Diamagnetism and the Landau bound combined

(a) A particle in the plane has H = Π² + V, where Π = p − A and ħ = 2m = 1. The field curl A is B = 3r/2 + 2, and V = 2r² − 1/(2r). Enclose its lowest energy E₀ over all angular momenta.
(b) As in (a), with V = 2r² − 1/r.

Bounds are rounded outwards (lower ones down, upper ones up). Gaps and percentages come from the rounded numbers as printed.

(a) As [Π₁, Π₂] = iB, Π² − B is a square. By the diamagnetic inequality also Π² ≥ div W − W² for any radial field W, with div W = W′ + W/r. Mixing them in shares θ and 1 − θ gives H ≥ U = V + θB + (1 − θ)(div W − W²).

θ = 0 with W = r + 1/2 has
  U = 2r² − 1/(2r) + (−r² − r + 7/4 + 1/(2r)) = r² − r + 7/4
  U − 3/2 = r² − r + 1/4 = (r − 1/2)² ≥ 0
so E₀ ≥ 3/2 = 1.5.

θ = 1/3 with W = 3r/2 + 3/4 has
  U = 2r² − 1/(2r) + (1/3)(3r/2 + 2) + (2/3)(−9r²/4 − 9r/4 + 39/16 + 3/(4r)) = r²/2 − r + 55/24
  U − 43/24 = r²/2 − r + 1/2 = (1/2)(r − 1)² ≥ 0
so E₀ ≥ 43/24 > 1.791.

Upper bound. Take A azimuthal, of size r²/2 + r. Radial states see the potential r⁴/4 + r³ + 3r² − 1/(2r). The state ψ = e^(−a²r²/2) has ⟨rⁿ⁺²⟩/⟨rⁿ⟩ = (n + 2)/(2a²) and ⟨r⟩ = √π/(2a), and kinetic energy a². So ⟨H⟩ = a² + 1/(2a⁴) + 3√π/(4a³) + 3/a² − √π·a/2, which has a minimum near a = 1.59, and a = 5/3 gives E₀ ≤ 25/9 + 81/1250 + 81√π/500 + 27/25 − 5√π/6 < 2.733.

So 1.791 ≤ E₀ ≤ 2.733, a gap of 28% of ⟨Π²⟩ (3.38). Numerically (uncertified) E₀ ≈ 2.6845. On the same scale the lower bounds 1.500 and 1.791 miss it by 35% and 26%, and the upper by 1.4%.

(b) θ = 0 with W = 2r/3 + 1 has
  U = 2r² − 1/r + (−4r²/9 − 4r/3 + 1/3 + 1/r) = 14r²/9 − 4r/3 + 1/3
  U − 1/21 = 14r²/9 − 4r/3 + 2/7 = (14/9)(r − 3/7)² ≥ 0
so E₀ ≥ 1/21 > 0.04.

θ = 1/4 with W = r + 4/3 has
  U = 2r² − 1/r + (1/4)(3r/2 + 2) + (3/4)(−r² − 8r/3 + 2/9 + 4/(3r)) = 5r²/4 − 13r/8 + 2/3
  U − 1/8 = 5r²/4 − 13r/8 + 13/24 = (39/32)(r − 2/3)² + r²/32 ≥ 0
so E₀ ≥ 1/8 > 0.12.

Upper bound. Take A azimuthal, of size r²/2 + r. Radial states see the potential r⁴/4 + r³ + 3r² − 1/r. The state ψ = e^(−a²r²/2) has ⟨rⁿ⁺²⟩/⟨rⁿ⟩ = (n + 2)/(2a²) and ⟨r⟩ = √π/(2a), and kinetic energy a². So ⟨H⟩ = a² + 1/(2a⁴) + 3√π/(4a³) + 3/a² − √π·a, which has a minimum near a = 1.74, and a = 5/3 gives E₀ ≤ 25/9 + 81/1250 + 81√π/500 + 27/25 − 5√π/3 < 1.26.

So 0.12 ≤ E₀ ≤ 1.26, a gap of 29% of ⟨Π²⟩ (3.87). Numerically (uncertified) E₀ ≈ 1.086. On the same scale the lower bounds 0.04 and 0.12 miss it by 27% and 25%, and the upper by 4.5%.